Raising a lower bound with T1 and T2 operators, a few at a time: 4 electrons in 4 orbitals of the benzenium ion with its C4–H10 bond stretched to 1.25 Å

The benzenium ion (C₆H₇⁺, SMILES C1=C[CH+]C=CC1, with its heavy atoms numbered from the left), with its C4–H10 bond stretched from 1.08 to 1.25 Å. Bond lengths in Å: C3–C4 1.40; C4–C5 1.37. We keep 4 electrons in 4 localized RHF/6-31G* orbitals, and freeze the other 38. Filled in the mean field: 1 = σ(C4–H10), 2 = π(C3–C4–C5). Empty: 3 = π*(C4–C5), 4 = σ*(C4–H10).

Let a_p and b_p remove an up and a down electron from orbital p, and E_pq = a_p†a_q + b_p†b_q. Then H = Σ h_pq E_pq + ½ Σ (pq|rs) (E_pq E_rs − δ_qr E_ps) is defined by these rounded integrals, with h_pq = h_qp and (pq|rs) = (qp|rs) = (rs|pq). Any others are set to zero. That can drop small repulsion integrals, apart from their mean field, which we add to h. With that and the rounding, this H is only a model of the active space. Energies are in millihartree.
h11 = −2159, h22 = −1728, h33 = −1332, h44 = −1449, h14 = −167, h23 = −186
(11|11) = 646, (11|22) = 363, (11|33) = 337, (11|44) = 612, (22|22) = 414, (22|33) = 409, (22|44) = 358, (33|33) = 495, (33|44) = 333, (44|44) = 630
(12|12) = 17, (13|13) = 15, (14|14) = 161, (23|23) = 106, (24|24) = 11, (34|34) = 12
(11|14) = 16, (11|23) = 86, (22|14) = 82, (22|23) = 29, (33|14) = 76, (33|23) = −48, (44|14) = −10, (44|23) = 85
(12|13) = 15, (12|24) = 12, (12|34) = 12, (13|24) = 11, (13|34) = 12, (14|23) = 33, (24|34) = 11

E₀ is the lowest energy of this finite-basis H for N↑ = 2 up and N↓ = 2 down electrons. Write u_p = a_p†a_p and d_p = b_p†b_p for the occupations. ⟨H⟩ is linear in the moments, the expectation values of normal-ordered products, which make up the reduced density matrices (RDMs). As H is real, we can take the state to be real, so that a product and its adjoint have the same moment. We also average every state over exchanging up and down, so that ⟨d1⟩ = ⟨u1⟩ and so on. Minimizing ⟨H⟩ over all values of the moments that meet a chosen set of necessary conditions is a semidefinite program, and gives a lower bound (the variational 2-RDM method, or bootstrap).

The N-representability conditions that we impose are:
- Sum rules: ⟨(N↑ − 2)X⟩ = ⟨(N↓ − 2)X⟩ = 0, where X is 1, a_p†a_q or b_p†b_q.
- The square O†O has ⟨O†O⟩ ≥ 0 for every real combination O of the operators in a chosen basis, so that their moment matrix ⟨A†B⟩ is positive semidefinite. It has a block for each way of changing N↑ and N↓, up to exchanging them: a†a (with b†b and 1), a†b, aa, ba, a†a†, a†b†, a and a†. Complete blocks give the P (pair), Q (hole pair) and G (particle–hole) conditions.

For a cubic operator O, the three-body terms cancel in the anticommutator {O†, O} = O†O + OO†, which we take as its square. So ⟨{O†, O}⟩ ≥ 0 is one more condition on the same moments (Erdahl). Cubic operators in the basis get blocks of their own, with entries ⟨{A†, B}⟩. The blocks are a†aa (with b†ba) and b†aa, which if complete give the T2 condition, and aaa and baa, which give T1. As in the T2′ condition, block a†aa can also take linear operators L′ and L″, through ⟨(O + L′)†(O + L′) + (O + L″)(O + L″)†⟩ ≥ 0.

This H is small enough to diagonalize, so we do that first. To make a trial state, we take the main kets of the exact lowest state, and optimize and round their amplitudes. This trial state, which we don't normalize, gives an upper bound. In its kets, pq creates the singlet pair a_p†b_q† + a_q†b_p†, and pp creates a_p†b_p†.
ψ = 500|11 22⟩ − 69|11 33⟩ − 56|22 44⟩ − 12|11 23⟩ + 8|12 34⟩ + 8|33 44⟩ − 4|14 23⟩ − 4|22 33⟩ − 3|11 44⟩ + |23 44⟩
Its energy is U ≈ −5331.231, and its correlation energy, counted from its first ket, is 35. The orbitals hold 1.97, 1.96, 0.04 and 0.03 electrons. By the gap we mean U minus the lower bound, and by a gain or loss a rise or fall of the lower bound. We also use E₀ to judge our progress and decide when to stop.

We start with every linear and quadratic operator in the basis. The bound is then −5332.512.

At each step we look for single operators or small groups that would rule out the current minimizer, and shortlist them, mainly by cheap estimates that use ψ. We try each candidate by solving again, and keep the one that raises the bound most per operator. Those that we show or work through are picked afterwards: the winner, and a sample that favours large gains and violations. Choices are made before rounding, and ties or very near ties are broken arbitrarily. Gains, losses and computed bounds follow from the rounded gaps, so a very small gain or loss shows as zero. Moments, matrix entries, weights and other diagnostics are each rounded from unrounded values, so they can disagree in the last digits, or show as zero when small. Numbers are computed in floating point unless they are called proved. Proved bounds are rounded outwards, and the windows between them come from the printed numbers, as do percentages. By the minimizer we mean the optimal moments, taken near their analytic centre if they aren't unique.

The dual solution is a certificate: it writes ⟨H⟩ as the bound plus nonnegative terms, such as weighted squares. A term's slack is its value in ψ, so the slacks add up to the gap and show where the bound, or ψ, falls short. In a tight certificate, an operator's square can therefore have a large weight only if the operator nearly annihilates ψ. A certificate's split into squares isn't unique, so squares that we quote in different places can come from different splits. If a square averages to −v at the minimizer, forcing it up to zero should raise the bound by about kv²/2, where k is its stiffness. A new operator often gains more than that, since it allows other squares too. One extra solve gives the stiffness of every square: 1/k = gᵀ(∇²Φ)⁻¹g, where g is the gradient of that average with respect to the independent moments, and Φ = −μ Σ log det is the interior-point solver's barrier, summed over the blocks and scalar inequalities, at the central path's point with μ = gap/200.

Step 1. The gap is 1.281. We try 22 candidates, and show 10.
(a) The minimizer has ⟨a1†b1†b2a2⟩ = 0.0041 (0.0017 in ψ; coefficient 34 in ⟨H⟩, counting every term with this moment) and ⟨u4⟩ = 0.0140 (0.0133 in ψ). For A = b2a4a1, B = b2a3a2 and C = b1a3a1,
⟨{A†, A}⟩ = 1 − ⟨u1⟩ − ⟨u2⟩ − ⟨u4⟩ + ⟨u1u4⟩ + ⟨u1d2⟩ + ⟨u2d4⟩ = 0
⟨{A†, B}⟩ = ⟨a1†a4†a3a2⟩ = 0, ⟨{B†, B}⟩ = 1 − 2⟨u2⟩ − ⟨u3⟩ + ⟨u2u3⟩ + ⟨u2d2⟩ + ⟨u2d3⟩ = 0
⟨{A†, C}⟩ = ⟨a1†b3†b4a2⟩ = −0.0050, ⟨{B†, C}⟩ = ⟨a1†b1†b2a2⟩ = 0.0041, ⟨{C†, C}⟩ = 1 − 2⟨u1⟩ − ⟨u3⟩ + ⟨u1u3⟩ + ⟨u1d1⟩ + ⟨u1d3⟩ = 0.031
So O = A − 0.8B + 0.3C has ⟨{O†, O}⟩ = −0.0022, against 0.00056 in ψ.
Adding b1a3a1, b2a4a1 and b2a3a2 would give the enlarged matrix the lowest eigenvalue −0.0013, whose eigenvector's square has stiffness 1300000, which suggests a gain of 1.1. They gain 0.775, though none of them helps alone.
(b) The minimizer has ⟨u3u4⟩ = 0.0016 (0.0003 in ψ) and ⟨a1†b3†b4a2⟩ = −0.0050 (−0.0039 in ψ; coefficient 48 in ⟨H⟩). For A = a3†a4a1 and B = b2†b1a1,
⟨{A†, A}⟩ = ⟨u3⟩ − ⟨u1u3⟩ + ⟨u1u4⟩ − ⟨u3u4⟩ = 0
⟨{A†, B}⟩ = ⟨a1†b3†b4a2⟩ = −0.0050, ⟨{B†, B}⟩ = ⟨u2⟩ − ⟨u1u2⟩ + ⟨u1d1⟩ − ⟨u1d2⟩ = 0.031
So O = A + 0.2B has ⟨{O†, O}⟩ = −0.00076, against 0.00029 in ψ.
Adding a3†a4a1 and b2†b1a1 would give eigenvalue −0.00080 and stiffness 900000, so we expect 0.29. They gain 0.406, though neither helps alone.
(c) The minimizer has ⟨a1†b1†b2a2⟩ = 0.0041 (0.0017 in ψ; coefficient 34 in ⟨H⟩) and ⟨a1†b3†b4a2⟩ = −0.0050 (−0.0039 in ψ; coefficient 48 in ⟨H⟩). For A = b1†a4a1, B = b1†a3a2 and C = b2†a3a1,
⟨{A†, A}⟩ = ⟨u1⟩ + ⟨u1u4⟩ − ⟨u1d1⟩ − ⟨u1d4⟩ = 0
⟨{A†, B}⟩ = ⟨a1†a4†a3a2⟩ = 0, ⟨{B†, B}⟩ = ⟨u1⟩ − ⟨u1d2⟩ − ⟨u1d3⟩ + ⟨u2u3⟩ = 0
⟨{A†, C}⟩ = −⟨a1†b3†b4a2⟩ = 0.0050, ⟨{B†, C}⟩ = −⟨a1†b1†b2a2⟩ = −0.0041, ⟨{C†, C}⟩ = ⟨u2⟩ + ⟨u1u3⟩ − ⟨u1d2⟩ − ⟨u2d3⟩ = 0.030
So O = A − 0.8B − 0.3C has ⟨{O†, O}⟩ = −0.0023, against 0.00051 in ψ.
Adding b1†a4a1, b1†a3a2 and b2†a3a1 would give eigenvalue −0.0013 and stiffness 1300000, so we expect 1.1. They gain 0.787, though none of them helps alone.
Gains from other candidates: a1†a4a2, b1†b2a4 and b4†b3a4 → 0.542; a2†a4a1, b2†b1a4 and b3†b4a4 → 0.627; a4†a3a1, b1†b2a1 and b4†b3a1 → 0.589; b1†a3a1, b1†a4a2 and b2†a3a2 → 0.679; b1†a4a2, b2†a4a1 and b2†a3a2 → 0.775; b3†a3a2 and b4†a3a1 → 0.291; b1a3a1, b2a4a1 and b1a4a2 → 0.679.
We keep b1†a4a1, b1†a3a2 and b2†a3a1. The new certificate has b2†a3a1 in the square of b1†a4a1 − 0.62 b1†a3a2 − 0.2 b2†a3a1, with weight 464.

Step 2. The gap is 0.494. We try 22 candidates, and show 10.
Slack in each block or other part of the certificate, leaving out any that rounds to zero: a†a 0.266, a†b 0.074, ba 0.065, a†b† 0.051, b†aa 0.038.
Terms with most slack, taking at most one from each block: the square of a1†a4 + b1†b4 + 0.81 u3 − 1.63 + … with weight 208 has 0.10; the square of a1†b1 − 0.93 a3†b3 + 0.92 a4†b4 − 0.77 a2†b2 + … with weight 20 has 0.07.
(a) The minimizer has ⟨u4⟩ = 0.0139 (0.0133 in ψ). For A = b4a4a1,
⟨{A†, A}⟩ = 1 − ⟨u1⟩ − 2⟨u4⟩ + ⟨u1u4⟩ + ⟨u1d4⟩ + ⟨u4d4⟩ = −0.00025
So O = A has ⟨{O†, O}⟩ = −0.00025, against 0.00010 in ψ.
Adding b4a4a1 would give eigenvalue −0.00025 and stiffness 1900000, so we expect 0.059. It gains 0.040.
(b) The minimizer has ⟨a1†a3†a4a2⟩ = −0.0077 (−0.0058 in ψ; coefficient −84 in ⟨H⟩) and ⟨u2u4⟩ = 0.0118 (0.0127 in ψ). For A = b2†a4a2 and B = b2†a3a1,
⟨{A†, A}⟩ = ⟨u2⟩ + ⟨u2u4⟩ − ⟨u2d2⟩ − ⟨u2d4⟩ = 0.0009
⟨{A†, B}⟩ = ⟨a1†a3†a4a2⟩ = −0.0077, ⟨{B†, B}⟩ = ⟨u2⟩ + ⟨u1u3⟩ − ⟨u1d2⟩ − ⟨u2d3⟩ = 0.029
So O = A + 0.3B has ⟨{O†, O}⟩ = −0.0011, against 0.00094 in ψ.
Adding b2†a4a2 would give eigenvalue −0.0015 and stiffness 61000, so we expect 0.069. It gains 0.110.
Gains from other candidates: b3†b1a4 → 0.001; b1†a3a1 and b1†a4a2 → 0.158; b2†a2a1 → 0.001; b3†a2a1 → 0.010; b1a3a1 and b1a4a2 → 0.158; b2a3a1, b3a3a1 and b2a4a2 → 0.139; b3a3a2 → 0.019; b3a3a2 and b4a4a2 → 0.045.
We keep b2†a4a2, which takes two electrons from π(C3–C4–C5) and σ*(C4–H10) and puts one into π(C3–C4–C5).

Step 3. The gap is 0.384. We try 23 candidates, and show 10.
The minimizer has ⟨a1†a3†a4a2⟩ = −0.0070 (−0.0058 in ψ; coefficient −84 in ⟨H⟩). For A = b2†a4a2, B = b4†a4a1 and C = b2†a3a1,
⟨{A†, A}⟩ = ⟨u2⟩ + ⟨u2u4⟩ − ⟨u2d2⟩ − ⟨u2d4⟩ = 0.00165
⟨{A†, B}⟩ = −⟨a1†b2†b4a2⟩ = 0.00035, ⟨{B†, B}⟩ = ⟨u4⟩ + ⟨u1u4⟩ − ⟨u1d4⟩ − ⟨u4d4⟩ = 0.0009
⟨{A†, C}⟩ = ⟨a1†a3†a4a2⟩ = −0.00701, ⟨{B†, C}⟩ = −⟨a2†b4†b3a4⟩ = 0.0005, ⟨{C†, C}⟩ = ⟨u2⟩ + ⟨u1u3⟩ − ⟨u1d2⟩ − ⟨u2d3⟩ = 0.0298
So O = A − 0.5B + 0.2C has ⟨{O†, O}⟩ = −0.00019, against 0.00030 in ψ.
Adding b4†a4a1 would give eigenvalue −0.00021 and stiffness 540000, so we expect 0.012. It gains 0.016.
Other candidates:
add | lowest eigenvector of the enlarged matrix | eigenvalue −v | eigenvector's square in ψ | k | kv²/2 | gain
b2†a2a1 | 0.8 b2†a4a2 − 0.6 b2†a2a1 + 0.3 b2†a3a1 − 0.09 b1†a4a1 + … | −0.00028 | 0.00026 | 550000 | 0.022 | 0.022
b2†a4a1 | b2†a4a1 | −0.000082 | 0.00010 | 910000 | 0.003 | 0.003
b2†a4a3 | b2†a4a2 + 0.2 b2†a3a1 + 0.03 b1†a4a1 − 0.023 b2†a4a3 + … | −0.00051 | 0.000058 | 840000 | 0.11 | 0.090
b3†a2a1 | 0.9 b1†a3a2 − 0.4 b2†a4a2 − 0.1 b2†a3a1 + 0.02 b3†a2a1 + … | −0.00014 | 0.00020 | 990000 | 0.010 | 0.020
b3†a3a1 | 0.7 b2†a4a2 + 0.5 b3†a3a1 − 0.4 b1†a4a1 + 0.3 b2†a3a1 + … | −0.00049 | 0.00017 | 700000 | 0.084 | 0.075
b3†a4a3 | 0.6 b3†a4a3 + 0.6 b2†a4a2 + 0.4 b1†a3a2 − 0.3 b1†a4a1 + … | −0.00049 | 0.000016 | 990000 | 0.12 | 0.097
b3a3a1, b4a4a1 | b4a4a1 − 0.08 b3a3a1 | −0.00040 | 0.000022 | 1100000 | 0.088 | 0.055
b4a4a1 | b4a4a1 | −0.00022 | 0.00010 | 3100000 | 0.075 | 0.032
b1a4a3 | b1a4a3 | −0.000094 | 0.00012 | 1200000 | 0.005 | 0.004
We keep b3†a4a3, which takes two electrons from π*(C4–C5) and σ*(C4–H10) and puts one into π*(C4–C5).

Step 4. The gap is 0.287. We try 22 candidates, and show 12.
Slack by part: a†a 0.162, a†b 0.024, ba 0.069, a†b† 0.014, b†aa 0.018.
Terms with most slack: the square of a1†a4 + b1†b4 + 0.39 u2 − 0.8 + … with weight 345 has 0.08; the square of b3a3 − 0.24 b3a2 − 0.24 b2a3 + 0.13 b2a2 + … with weight 206 has 0.040.
(a) The minimizer has ⟨a1†a3†a4a2⟩ = −0.0070 (−0.0058 in ψ; coefficient −84 in ⟨H⟩). For A = b2†a4a2, B = b2†a3a1 and C = b2†a4a3,
⟨{A†, A}⟩ = ⟨u2⟩ + ⟨u2u4⟩ − ⟨u2d2⟩ − ⟨u2d4⟩ = 0.00187
⟨{A†, B}⟩ = ⟨a1†a3†a4a2⟩ = −0.00696, ⟨{B†, B}⟩ = ⟨u2⟩ + ⟨u1u3⟩ − ⟨u1d2⟩ − ⟨u2d3⟩ = 0.0298
⟨{A†, C}⟩ = −⟨d2a2†a3⟩ + ⟨u4a2†a3⟩ = 0.0226, ⟨{B†, C}⟩ = −⟨u3a1†a4⟩ + ⟨d2a1†a4⟩ = −0.002, ⟨{C†, C}⟩ = ⟨u2⟩ − ⟨u2d3⟩ − ⟨u2d4⟩ + ⟨u3u4⟩ = 0.97
So O = A + 0.2B − 0.02C has ⟨{O†, O}⟩ = −0.00022, against 0.000033 in ψ.
Adding b2†a4a3 would give eigenvalue −0.00041 and stiffness 830000, so we expect 0.070. It gains 0.049.
(b) The minimizer has ⟨u1d3⟩ = 0.0186 (0.0193 in ψ) and ⟨u4⟩ = 0.0138 (0.0133 in ψ). For A = b1a4a3,
⟨{A†, A}⟩ = 1 − ⟨u1⟩ − ⟨u3⟩ − ⟨u4⟩ + ⟨u1d3⟩ + ⟨u1d4⟩ + ⟨u3u4⟩ = −0.00010
So O = A has ⟨{O†, O}⟩ = −0.00010, against 0.00012 in ψ.
Adding b1a4a3 would give eigenvalue −0.00010 and stiffness 890000, so we expect 0.004. It gains 0.003.
Gains from other candidates: a2†a4a1, a3†a4a1 and b2†b4a1 → 0.025; b1†a2a1 → 0.003; b3†a2a1 → 0.020; b3†a3a1 → 0.029; b3†a3a1, b3†a4a2 and b4†a4a1 → 0.037; b3†a4a2 → 0.011; b4†a4a1 → 0.016; b3a3a1 and b4a4a1 → 0.025; b4a4a1 → 0.014; b2a3a2 → 0.004.
We keep b2†a4a3, which takes two electrons from π*(C4–C5) and σ*(C4–H10) and puts one into π(C3–C4–C5). To see why b2†a4a2 and b2†a4a3 go together, note that (b2†a4a2)†|11 23⟩ = −(b2†a4a3)†|11 22⟩. These kets have amplitudes −12 and 500 in ψ, so they cancel in the adjoint of b2†a4a2 − 0.024 b2†a4a3. Its square averages to 0.0011 in ψ, against 0.0017 for b2†a4a2 alone. The new certificate has b2†a4a3 in the square of b2†a4a2 − 0.96 b3†a4a3 − 0.28 b1†a3a2 − 0.04 b2†a4a3 + …, with weight 89.

Step 5. The gap is 0.238. We try 22 candidates, and show 7.
(a) The minimizer has ⟨a1†b3†b4a3⟩ = 0 (0.0004 in ψ; coefficient 48 in ⟨H⟩) and ⟨a1†a3†a4a2⟩ = −0.0067 (−0.0058 in ψ; coefficient −84 in ⟨H⟩). For A = b1†a4a1, B = b2†a4a2, C = b3†a3a1 and D = b2†a3a1,
⟨{A†, A}⟩ = ⟨u1⟩ + ⟨u1u4⟩ − ⟨u1d1⟩ − ⟨u1d4⟩ = 0.00055
⟨{A†, B}⟩ = −⟨a1†b2†b1a2⟩ = −0.00089, ⟨{B†, B}⟩ = ⟨u2⟩ + ⟨u2u4⟩ − ⟨u2d2⟩ − ⟨u2d4⟩ = 0.00198
⟨{A†, C}⟩ = −⟨a1†b3†b4a3⟩ = 0.00001, ⟨{B†, C}⟩ = 0, ⟨{C†, C}⟩ = ⟨u3⟩ + ⟨u1u3⟩ − ⟨u1d3⟩ − ⟨u3d3⟩ = 0.0020
⟨{A†, D}⟩ = −⟨a1†b3†b4a2⟩ = 0.00406, ⟨{B†, D}⟩ = ⟨a1†a3†a4a2⟩ = −0.00670, ⟨{C†, D}⟩ = ⟨a2†a3⟩ − ⟨d1a2†a3⟩ − ⟨d3a2†a3⟩ = −0.0037, ⟨{D†, D}⟩ = ⟨u2⟩ + ⟨u1u3⟩ − ⟨u1d2⟩ − ⟨u2d3⟩ = 0.0301
So O = A − 0.6B − 0.5C − 0.3D has ⟨{O†, O}⟩ = −0.00043, against 0.00012 in ψ.
Adding b3†a3a1 would give eigenvalue −0.00031 and stiffness 560000, so we expect 0.027. It gains 0.029.
(b) The minimizer has ⟨a1†b3†b4a3⟩ = 0 (0.0004 in ψ; coefficient 48 in ⟨H⟩) and ⟨u3d4⟩ = 0.0016 (0.0011 in ψ). For A = b3†a4a3, B = b4†a4a1 and C = b2†a4a3,
⟨{A†, A}⟩ = ⟨u3⟩ + ⟨u3u4⟩ − ⟨u3d3⟩ − ⟨u3d4⟩ = 0.00063
⟨{A†, B}⟩ = −⟨a1†b3†b4a3⟩ = 0.00001, ⟨{B†, B}⟩ = ⟨u4⟩ + ⟨u1u4⟩ − ⟨u1d4⟩ − ⟨u4d4⟩ = 0.00058
⟨{A†, C}⟩ = ⟨a2†a3⟩ − ⟨d3a2†a3⟩ − ⟨d4a2†a3⟩ = −0.0222, ⟨{B†, C}⟩ = −⟨a1†b2†b4a3⟩ = 0.0167, ⟨{C†, C}⟩ = ⟨u2⟩ − ⟨u2d3⟩ − ⟨u2d4⟩ + ⟨u3u4⟩ = 0.97
So O = A − 0.8B + 0.04C has ⟨{O†, O}⟩ = −0.00031, against 0.00033 in ψ.
Adding b4†a4a1 would give eigenvalue −0.00028 and stiffness 640000, so we expect 0.025. It gains 0.025.
Gains from other candidates: b2†a2a1 → 0.012; b4†a4a3 → 0.000; b4a2a1 and b2a4a1 → 0.020; b1a3a1 and b1a4a2 → 0.028; b4a4a2 and b1a4a3 → 0.029.
We keep b3†a3a1, which takes two electrons from σ(C4–H10) and π*(C4–C5) and puts one into π*(C4–C5).

Step 6. The gap is 0.209. We try 22 candidates, and show 9.
Terms with most slack: the square of a1†a4 + b1†b4 + 0.29 u2 − 0.59 + … with weight 382 has 0.07; the square of b3a3 − 0.17 b3a2 − 0.17 b2a3 + 0.13 b2a2 + … with weight 249 has 0.027.
(a) The minimizer has ⟨u4⟩ = 0.0137 (0.0133 in ψ). For A = b1a4a3 and B = b4a4a2,
⟨{A†, A}⟩ = 1 − ⟨u1⟩ − ⟨u3⟩ − ⟨u4⟩ + ⟨u1d3⟩ + ⟨u1d4⟩ + ⟨u3u4⟩ = −0.00002
⟨{A†, B}⟩ = ⟨a1†b3†b2a4⟩ = 0.0020, ⟨{B†, B}⟩ = 1 − ⟨u2⟩ − 2⟨u4⟩ + ⟨u2u4⟩ + ⟨u2d4⟩ + ⟨u4d4⟩ = 0.031
So O = A − 0.06B has ⟨{O†, O}⟩ = −0.00015, against 0.000004 in ψ.
Adding b4a4a2 and b1a4a3 would give eigenvalue −0.00015 and stiffness 1500000, so we expect 0.017. They gain 0.019, and separately they gain 0.000 and 0.000.
(b) The minimizer has ⟨u2d4⟩ = 0.01274 (0.01243 in ψ) and ⟨a2†b3†b4a4⟩ = −0.00013 (0.00015 in ψ; coefficient 44 in ⟨H⟩). For A = b4†a3a2, B = b2†a4a2, C = b3†a3a1 and D = b2†a3a1,
⟨{A†, A}⟩ = ⟨u4⟩ + ⟨u2u3⟩ − ⟨u2d4⟩ − ⟨u3d4⟩ = 0.00012
⟨{A†, B}⟩ = −⟨a2†b3†b4a4⟩ = 0.00013, ⟨{B†, B}⟩ = ⟨u2⟩ + ⟨u2u4⟩ − ⟨u2d2⟩ − ⟨u2d4⟩ = 0.00191
⟨{A†, C}⟩ = −⟨a1†b4†b3a2⟩ = 0.00043, ⟨{B†, C}⟩ = 0, ⟨{C†, C}⟩ = ⟨u3⟩ + ⟨u1u3⟩ − ⟨u1d3⟩ − ⟨u3d3⟩ = 0.0019
⟨{A†, D}⟩ = −⟨a1†b4†b2a2⟩ = 0.00004, ⟨{B†, D}⟩ = ⟨a1†a3†a4a2⟩ = −0.0066, ⟨{C†, D}⟩ = ⟨a2†a3⟩ − ⟨d1a2†a3⟩ − ⟨d3a2†a3⟩ = −0.0034, ⟨{D†, D}⟩ = ⟨u2⟩ + ⟨u1u3⟩ − ⟨u1d2⟩ − ⟨u2d3⟩ = 0.0307
So O = A − 0.7B − 0.5C − 0.2D has ⟨{O†, O}⟩ = −0.00040, against 0.00014 in ψ.
Adding b4†a3a2 would give eigenvalue −0.00032 and stiffness 230000, so we expect 0.012. It gains 0.020.
(c) The minimizer has ⟨u4⟩ = 0.0137 (0.0133 in ψ) and ⟨a1†a3†a4a2⟩ = −0.0066 (−0.0058 in ψ; coefficient −84 in ⟨H⟩). For A = b1a4a2 and B = b1a3a1,
⟨{A†, A}⟩ = 1 − ⟨u1⟩ − ⟨u2⟩ − ⟨u4⟩ + ⟨u1d2⟩ + ⟨u1d4⟩ + ⟨u2u4⟩ = 0.00126
⟨{A†, B}⟩ = ⟨a1†a3†a4a2⟩ = −0.00657, ⟨{B†, B}⟩ = 1 − 2⟨u1⟩ − ⟨u3⟩ + ⟨u1u3⟩ + ⟨u1d1⟩ + ⟨u1d3⟩ = 0.0313
So O = A + 0.2B has ⟨{O†, O}⟩ = −0.00012, against 0.000037 in ψ.
Adding b1a3a1 and b1a4a2 would give eigenvalue −0.00012 and stiffness 2000000, so we expect 0.014. They gain 0.013, though neither helps alone.
Gains from other candidates: b1†a2a1 and b4†a3a1 → 0.019; b3†a2a1 → 0.010; b4†a4a1 → 0.011; b4a2a1, b2a4a1 and b3a4a1 → 0.016; b4a3a1 and b1a4a3 → 0.017; b1a4a3 → 0.000.
We keep b4†a3a2, which takes two electrons from π(C3–C4–C5) and π*(C4–C5) and puts one into σ*(C4–H10). Since b4†a3a2 takes an electron from the nearly empty π*(C4–C5), and its adjoint takes an electron from the nearly empty σ*(C4–H10), both nearly annihilate ψ, and its square averages to only 0.0001 there. The new certificate has b4†a3a2 in the square of b1†a3a2 + 0.68 b2†a4a2 − 0.48 b4†a3a2 + 0.46 b3†a4a3 + …, with weight 254, and its cross terms with b4†a3a2 supply −245 of the coefficient −668 of ⟨a1†a4⟩ in ⟨H⟩.

Step 7. The gap is 0.189. We try 22 candidates, and show 8.
Slack by part: a†a 0.124, a†b 0.010, ba 0.038, a†b† 0.002, b†aa 0.015.
add | eigenvector | −v | in ψ | k | kv²/2 | gain
b2†a2a1 | 0.7 b2†a2a1 − 0.5 b1†a4a1 + 0.4 b1†a3a2 + 0.2 b3†a3a1 + … | −0.000091 | 0.000038 | 1400000 | 0.006 | 0.016
b2†a3a2, b4†a4a3 | 0.9 b4†a4a3 + 0.5 b2†a3a2 | −0.00029 | <0.000001 | 270000 | 0.011 | 0.016
b3†a4a2 | 0.6 b1†a3a2 − 0.5 b4†a3a2 − 0.5 b3†a4a3 − 0.2 b3†a4a2 + … | −0.000081 | 0.000043 | 2300000 | 0.008 | 0.016
b4†a4a1 | 0.6 b2†a4a2 − 0.5 b4†a4a1 − 0.4 b4†a3a2 − 0.2 b1†a4a1 + … | −0.00013 | 0.000059 | 1100000 | 0.009 | 0.015
b4a2a1, b1a3a1 | b4a2a1 − 0.06 b1a3a1 | −0.00021 | 0.000004 | 1100000 | 0.024 | 0.013
b4a2a1, b2a4a1 | 0.9 b4a2a1 + 0.5 b2a4a1 | −0.00029 | <0.000001 | 270000 | 0.011 | 0.016
b4a2a1, b2a4a1, b3a4a1 | 0.8 b4a2a1 + 0.5 b2a4a1 + 0.3 b3a4a1 | −0.00037 | 0.000036 | 320000 | 0.022 | 0.021
b4a3a1, b1a4a3 | b1a4a3 + 0.3 b4a3a1 | −0.00010 | 0.000002 | 2900000 | 0.015 | 0.015
We keep b2†a2a1, which takes two electrons from σ(C4–H10) and π(C3–C4–C5) and puts one into π(C3–C4–C5). The new certificate has b2†a2a1 in the square of b1†a3a2 − 0.5 b4†a3a2 + 0.46 b2†a2a1 − 0.03 b1†a4a1 + …, with weight 459, and its cross terms with b2†a2a1 supply 15 of the coefficient 48 of ⟨a1†b2†b4a2⟩ in ⟨H⟩.

Step 8. The gap is 0.173. We try 23 candidates, and show 7.
add | eigenvector | −v | in ψ | k | kv²/2 | gain
b3†b4a1, b3†b1a4, b4†b2a4 | 0.9 b3†b1a4 − 0.4 b4†b2a4 − 0.3 b3†b4a1 | −0.00013 | 0.000027 | 820000 | 0.007 | 0.006
b2†a3a2, b4†a4a3 | 0.9 b4†a4a3 + 0.4 b2†a3a2 | −0.00018 | <0.000001 | 210000 | 0.003 | 0.012
b3†a2a1 | 0.7 b2†a2a1 − 0.6 b1†a3a2 + 0.3 b4†a3a2 − 0.019 b3†a2a1 + … | −0.000080 | 0.0000089 | 1500000 | 0.005 | 0.009
b4†a4a1 | 0.7 b4†a3a2 + 0.5 b4†a4a1 − 0.4 b2†a4a2 + 0.3 b3†a4a3 + … | −0.000048 | 0.000032 | 770000 | 0.001 | 0.012
b4†a4a3 | b4†a4a3 | −0.000030 | 0.00012 | 610000 | <0.001 | 0.000
b4a2a1, b2a4a1 | 0.9 b4a2a1 + 0.4 b2a4a1 | −0.00018 | <0.000001 | 210000 | 0.003 | 0.012
b4a4a2, b1a4a3 | b1a4a3 − 0.07 b4a4a2 | −0.00011 | 0.000004 | 2300000 | 0.014 | 0.013
We keep b4†a4a1, which takes two electrons from σ(C4–H10) and σ*(C4–H10) and puts one into σ*(C4–H10). The new certificate has b4†a4a1 in the square of b4†a3a2 − 0.91 b1†a3a2 + 0.6 b4†a4a1 − 0.05 b3†a4a3 + …, with weight 262, and its cross terms with b4†a4a1 supply 16 of the coefficient 48 of ⟨a1†b3†b4a3⟩ in ⟨H⟩.

Step 9. The gap is 0.161. We try 22 candidates, and show 9.
(a) The minimizer has ⟨u4d4⟩ = 0.01268 (0.01241 in ψ) and ⟨a1†a3†a4a2⟩ = −0.0064 (−0.0058 in ψ; coefficient −84 in ⟨H⟩). For A = b4†a4a1, B = b2†a2a1, C = b3†a3a1 and D = b3†a4a2,
⟨{A†, A}⟩ = ⟨u4⟩ + ⟨u1u4⟩ − ⟨u1d4⟩ − ⟨u4d4⟩ = 0.000547
⟨{A†, B}⟩ = −⟨a2†b4†b2a4⟩ = 0.000315, ⟨{B†, B}⟩ = ⟨u2⟩ + ⟨u1u2⟩ − ⟨u1d2⟩ − ⟨u2d2⟩ = 0.00061
⟨{A†, C}⟩ = −⟨a3†b4†b3a4⟩ = −0.000850, ⟨{B†, C}⟩ = −⟨a2†b3†b2a3⟩ = −0.00093, ⟨{C†, C}⟩ = ⟨u3⟩ + ⟨u1u3⟩ − ⟨u1d3⟩ − ⟨u3d3⟩ = 0.00186
⟨{A†, D}⟩ = −⟨a1†b3†b4a2⟩ = 0.00420, ⟨{B†, D}⟩ = ⟨a1†b3†b2a4⟩ = 0.00210, ⟨{C†, D}⟩ = ⟨a1†a3†a4a2⟩ = −0.00644, ⟨{D†, D}⟩ = ⟨u3⟩ + ⟨u2u4⟩ − ⟨u2d3⟩ − ⟨u3d4⟩ = 0.0309
So O = A − 0.6B − 0.5C − 0.2D has ⟨{O†, O}⟩ = −0.000082, against 0.000025 in ψ.
Adding b3†a4a2 would give eigenvalue −0.000075 and stiffness 2100000, so we expect 0.006. It gains 0.015.
(b) The minimizer has ⟨u4⟩ = 0.01362 (0.01328 in ψ). For A = b4a2a1, B = b2a4a1 and C = b3a3a2,
⟨{A†, A}⟩ = 1 − ⟨u1⟩ − ⟨u2⟩ − ⟨u4⟩ + ⟨u1u2⟩ + ⟨u1d4⟩ + ⟨u2d4⟩ = 0.00005
⟨{A†, B}⟩ = ⟨a2†b4†b2a4⟩ = −0.00031, ⟨{B†, B}⟩ = 1 − ⟨u1⟩ − ⟨u2⟩ − ⟨u4⟩ + ⟨u1u4⟩ + ⟨u1d2⟩ + ⟨u2d4⟩ = 0.0005
⟨{A†, C}⟩ = −⟨a1†b4†b3a3⟩ = 0.00012, ⟨{B†, C}⟩ = 0, ⟨{C†, C}⟩ = 1 − ⟨u2⟩ − 2⟨u3⟩ + ⟨u2u3⟩ + ⟨u2d3⟩ + ⟨u3d3⟩ = 0.0001
So O = A + 0.5B − 0.5C has ⟨{O†, O}⟩ = −0.00023, against 0.000024 in ψ.
Adding b4a2a1, b2a4a1 and b3a3a2 would give eigenvalue −0.00016 and stiffness 690000, so we expect 0.009. They gain 0.009, though none of them helps alone.
Gains from other candidates: b3†a2a1 → 0.006; b4a2a1 and b1a3a1 → 0.005; b4a2a1 and b2a4a1 → 0.005; b4a2a1 and b2a3a2 → 0.006; b4a2a1 and b1a4a2 → 0.004; b4a3a1 and b1a4a3 → 0.005; b2a3a2 and b3a3a2 → 0.002.
We keep b3†a4a2, which takes two electrons from π(C3–C4–C5) and σ*(C4–H10) and puts one into π*(C4–C5).

Step 10. The gap is 0.146. We try 22 candidates, and show 9.
Terms with most slack: the square of a1†a4 + b1†b4 + 0.2 a2†a3 + 0.32 + … with weight 391 has 0.067; the square of b3a3 − 0.16 b3a2 − 0.16 b2a3 + 0.14 b4a4 + … with weight 307 has 0.018.
(a) The minimizer has ⟨u4⟩ = 0.01362 (0.01328 in ψ). For A = b1a4a3 and B = b4a3a1,
⟨{A†, A}⟩ = 1 − ⟨u1⟩ − ⟨u3⟩ − ⟨u4⟩ + ⟨u1d3⟩ + ⟨u1d4⟩ + ⟨u3u4⟩ = 0.000075
⟨{A†, B}⟩ = −⟨a1†b4†b1a4⟩ = −0.00041, ⟨{B†, B}⟩ = 1 − ⟨u1⟩ − ⟨u3⟩ − ⟨u4⟩ + ⟨u1u3⟩ + ⟨u1d4⟩ + ⟨u3d4⟩ = 0.00126
So O = A + 0.3B has ⟨{O†, O}⟩ = −0.000058, against 0.0000012 in ψ.
Adding b4a3a1 and b1a4a3 would give eigenvalue −0.000054 and stiffness 3900000, so we expect 0.006. They gain 0.012, though neither helps alone.
(b) For A = b2†a2a1, B = b4†a4a1 and C = b3†a2a1,
⟨{A†, A}⟩ = ⟨u2⟩ + ⟨u1u2⟩ − ⟨u1d2⟩ − ⟨u2d2⟩ = 0.000625
⟨{A†, B}⟩ = −⟨a2†b4†b2a4⟩ = 0.000313, ⟨{B†, B}⟩ = ⟨u4⟩ + ⟨u1u4⟩ − ⟨u1d4⟩ − ⟨u4d4⟩ = 0.00056
⟨{A†, C}⟩ = ⟨a2†a3⟩ − ⟨d1a2†a3⟩ − ⟨d2a2†a3⟩ = 0.0220, ⟨{B†, C}⟩ = −⟨a2†b4†b3a4⟩ = 0.0001, ⟨{C†, C}⟩ = ⟨u3⟩ + ⟨u1u2⟩ − ⟨u1d3⟩ − ⟨u2d3⟩ = 0.97
So O = A − 0.5B − 0.02C has ⟨{O†, O}⟩ = −0.000038, against 0.000018 in ψ.
Adding b3†a2a1 would give eigenvalue −0.000063 and stiffness 3600000, so we expect 0.007. It gains 0.015.
(c) The minimizer has ⟨u4⟩ = 0.01362 (0.01328 in ψ). For A = b1a4a3 and B = b4a4a2,
⟨{A†, A}⟩ = 1 − ⟨u1⟩ − ⟨u3⟩ − ⟨u4⟩ + ⟨u1d3⟩ + ⟨u1d4⟩ + ⟨u3u4⟩ = 0.000075
⟨{A†, B}⟩ = ⟨a1†b3†b2a4⟩ = 0.00211, ⟨{B†, B}⟩ = 1 − ⟨u2⟩ − 2⟨u4⟩ + ⟨u2u4⟩ + ⟨u2d4⟩ + ⟨u4d4⟩ = 0.032
So O = A − 0.07B has ⟨{O†, O}⟩ = −0.000064, against 0.0000054 in ψ.
Adding b4a4a2 and b1a4a3 would give eigenvalue −0.000066 and stiffness 3300000, so we expect 0.007. They gain 0.013, though neither helps alone.
Gains from other candidates: b2†a3a2, b3†a3a2 and b4†a4a3 → 0.013; b4†a3a1 and b4†a4a2 → 0.007; b4†a3a1, b4†a4a2 and b4†a4a3 → 0.011; b4a2a1 and b1a3a1 → 0.006; b4a2a1 and b2a4a1 → 0.009; b1a3a1 and b1a4a2 → 0.008.
We keep b3†a2a1, which takes two electrons from σ(C4–H10) and π(C3–C4–C5) and puts one into π*(C4–C5). Note that b2†a2a1|11 23⟩ = −b3†a2a1|11 22⟩. These kets have amplitudes −12 and 500 in ψ, so they cancel in b2†a2a1 − 0.024 b3†a2a1. Its square averages to 0.00013 in ψ, against 0.00068 for b2†a2a1 alone.

Step 11. The gap is 0.131. We try 22 candidates, and show 10.
Slack by part: a†a 0.083, a†b 0.005, ba 0.018, a†b† 0.017, b†aa 0.008.
add | eigenvector | −v | in ψ | k | kv²/2 | gain
b2†a3a2, b4†a3a1, b4†a4a2 | 0.9 b4†a4a2 − 0.3 b2†a3a2 + 0.2 b4†a3a1 | −0.00011 | 0.000033 | 1600000 | 0.010 | 0.017
b4†a3a1, b4†a4a2 | b4†a4a2 + 0.2 b4†a3a1 | −0.000049 | 0.000036 | 4700000 | 0.006 | 0.008
b4†a3a1, b4†a4a2, b4†a4a3 | 0.8 b4†a4a2 − 0.6 b4†a4a3 + 0.2 b4†a3a1 | −0.00015 | 0.00010 | 350000 | 0.004 | 0.011
b4a2a1, b4a3a1, b4a4a2 | 0.8 b4a3a1 + 0.6 b4a2a1 + 0.2 b4a4a2 | −0.00015 | 0.00010 | 350000 | 0.004 | 0.011
b4a2a1, b2a4a1 | 0.9 b4a2a1 + 0.4 b2a4a1 | −0.000060 | 0.0000006 | 2000000 | 0.004 | 0.004
b4a2a1, b1a4a2 | b4a2a1 + 0.3 b1a4a2 | −0.000059 | 0.0000002 | 2000000 | 0.003 | 0.006
b4a3a1, b4a4a2 | b4a3a1 + 0.2 b4a4a2 | −0.000049 | 0.000036 | 4700000 | 0.006 | 0.008
b3a4a1, b1a4a3 | 0.9 b1a4a3 + 0.4 b3a4a1 | −0.000039 | 0.0000009 | 4500000 | 0.003 | 0.005
b3a3a2, b1a4a3 | 0.7 b1a4a3 − 0.7 b3a3a2 | −0.000029 | 0.0000027 | 6800000 | 0.003 | 0.005
b4a4a2, b1a4a3 | b1a4a3 − 0.07 b4a4a2 | −0.000049 | 0.0000039 | 5200000 | 0.006 | 0.015
We keep b4a4a2 and b1a4a3.

Step 12. The gap is 0.116. We try 18 candidates, and show 8.
(a) The minimizer has ⟨u4⟩ = 0.0136 (0.0133 in ψ) and ⟨a1†a3†a4a2⟩ = −0.0063 (−0.0058 in ψ; coefficient −84 in ⟨H⟩). For A = b4a3a1 and B = b4a4a2,
⟨{A†, A}⟩ = 1 − ⟨u1⟩ − ⟨u3⟩ − ⟨u4⟩ + ⟨u1u3⟩ + ⟨u1d4⟩ + ⟨u3d4⟩ = 0.001202
⟨{A†, B}⟩ = ⟨a1†a3†a4a2⟩ = −0.00626, ⟨{B†, B}⟩ = 1 − ⟨u2⟩ − 2⟨u4⟩ + ⟨u2u4⟩ + ⟨u2d4⟩ + ⟨u4d4⟩ = 0.0315
So O = A + 0.2B has ⟨{O†, O}⟩ = −0.000042, against 0.000037 in ψ.
Adding b4a3a1 would give eigenvalue −0.000044 and stiffness 6300000, so we expect 0.006. It gains 0.010.
(b) The minimizer has ⟨d2a2†a3⟩ = −0.0220 (−0.0234 in ψ; coefficient 116 in ⟨H⟩). For A = b3a3a2, B = b2a3a2 and C = b4a4a2,
⟨{A†, A}⟩ = 1 − ⟨u2⟩ − 2⟨u3⟩ + ⟨u2u3⟩ + ⟨u2d3⟩ + ⟨u3d3⟩ = 0.00012
⟨{A†, B}⟩ = −⟨a2†a3⟩ + ⟨d2a2†a3⟩ + ⟨d3a2†a3⟩ = 0.00015, ⟨{B†, B}⟩ = 1 − 2⟨u2⟩ − ⟨u3⟩ + ⟨u2u3⟩ + ⟨u2d2⟩ + ⟨u2d3⟩ = 0.00012
⟨{A†, C}⟩ = ⟨a3†b3†b4a4⟩ = 0.0018, ⟨{B†, C}⟩ = ⟨a2†b3†b4a4⟩ = 0.0002, ⟨{C†, C}⟩ = 1 − ⟨u2⟩ − 2⟨u4⟩ + ⟨u2u4⟩ + ⟨u2d4⟩ + ⟨u4d4⟩ = 0.032
So O = A − 0.7B − 0.05C has ⟨{O†, O}⟩ = −0.00012, against 0.000066 in ψ.
Adding b2a3a2 and b3a3a2 would give eigenvalue −0.000095 and stiffness 3500000, so we expect 0.016. They gain 0.012, and separately they gain 0.002 and 0.000.
Gains from other candidates: b1†a4a3, b4†a3a1 and b4†a4a2 → 0.014; b3†a3a2 and b4†a4a2 → 0.000; b4†a3a1 and b4†a4a2 → 0.007; b4a2a1, b2a4a1 and b3a4a1 → 0.020; b2a4a1, b2a3a2 and b3a3a2 → 0.021; b2a3a2 → 0.002.
We keep b4a3a1, which takes three electrons from σ(C4–H10), π*(C4–C5) and σ*(C4–H10). Since b4a3a1 takes an electron from the nearly empty σ*(C4–H10), and its adjoint puts an electron into the nearly full σ(C4–H10), both nearly annihilate ψ, and its square averages to only 0.0011 there. The new certificate has b4a3a1 in the square of b4a3a1 − 0.71 b1a4a3 + 0.24 b4a4a2, with weight 285.

Step 13. The gap is 0.106. We try 20 candidates, and show 6.
Terms with most slack: the square of a1†a4 + b1†b4 + 0.67 a2†a3 + 0.76 + … with weight 125 has 0.036; the square of b1a4a3 − 0.99 b4a3a1 − 0.26 b4a4a2 with weight 269 has 0.017; the square of b3a3 + 0.13 b2a2 − 0.11 b3a2 − 0.11 b2a3 + … with weight 550 has 0.016.
add | eigenvector | −v | in ψ | k | kv²/2 | gain
b2†a3a2, b3†a3a2, b4†a3a1 | b3†a3a2 + 0.3 b2†a3a2 − 0.1 b4†a3a1 | −0.000016 | 0.000024 | 7900000 | 0.001 | 0.002
b1a2a1 | 0.9 b4a3a1 − 0.3 b1a4a3 + 0.2 b4a4a2 + 0.005 b1a2a1 | −0.000016 | 0.000022 | 150000000 | 0.019 | 0.009
b4a2a1 | b4a3a1 + 0.2 b4a4a2 + 0.2 b4a2a1 − 0.1 b1a4a3 | −0.0000042 | 0.000054 | 3000000 | <0.001 | 0.001
b4a2a1, b2a4a1 | 0.6 b4a3a1 + 0.6 b4a2a1 + 0.4 b2a4a1 + 0.3 b1a4a3 + … | −0.000077 | 0.000010 | 470000 | 0.001 | 0.011
b4a2a1, b2a4a1, b3a4a1 | 0.6 b4a2a1 + 0.5 b3a4a1 + 0.4 b2a4a1 + 0.4 b4a3a1 + … | −0.00012 | 0.000014 | 350000 | 0.003 | 0.014
b2a4a1 | 0.8 b4a3a1 + 0.6 b1a4a3 + 0.2 b2a4a1 + 0.1 b4a4a2 | −0.000025 | 0.000015 | 14000000 | 0.004 | 0.006
We keep b1a2a1, which takes three electrons from σ(C4–H10) and π(C3–C4–C5). The new certificate has b1a2a1 in the square of b4a3a1 − 0.52 b1a4a3 + 0.21 b4a4a2 + 0.006 b1a2a1, with weight 478.

With 16 operators added, the bound is −5331.328 and the gap is 0.097. We stop here, because little is left to gain in this way.

To judge what completing one block would gain, we can add up kv²/2 over the negative eigenvectors that it would have at the last minimizer:
block | lowest eigenvalue | Σ kv²/2 | gain
a†aa | −0.00024 | 0.079 | 0.060
b†aa | −0.00018 | 0.009 | 0.022
aaa | 0 | 0 | 0.000
baa | −0.00018 | 0.009 | 0.022
Completing every cubic block would leave a gap of 0.037.

The sum-of-squares certificate for the conditions that we chose, rounded to rational numbers and verified in exact arithmetic, proves E₀ ≥ −5331.329. These are some of its main squares:
weight | operator | slack
713 | b4a4 + 0.11 b1a1 + … | 0.002
561 | b3a3 + 0.13 b2a2 − 0.11 b3a2 − 0.11 b2a3 + … | 0.017
178 | b1†b4 + 0.53 b2†b3 + 0.39 a2†a3 + 0.49 + … | 0.022
496 | b4a3a1 − 0.37 b1a4a3 + 0.2 b4a4a2 + … | 0.013
255 | b1†a4a1 + 0.87 b4†a4a1 − 0.4 b3†a3a1 + 0.36 b4†a3a2 + … | 0.001
149 | b2†a2a1 − 0.89 b3†a4a3 − 0.58 b4†a4a1 + 0.48 b2†a4a2 + … | 0.002
Note that b3a3|11 33⟩ = b2a2|11 22⟩. These kets have amplitudes −69 and 500 in ψ, so they cancel in b3a3 + 0.14 b2a2. Its square averages to 0.00007 in ψ, against 0.019 for b3a3 alone.

With the trial state, we have proved −5331.329 ≤ E₀ ≤ −5331.231, a window of 0.098, or 0.28% of ψ's correlation energy. Our earlier diagonalization gave E₀ ≈ −5331.258, so the lower bound is off by 0.071 and the upper by 0.027.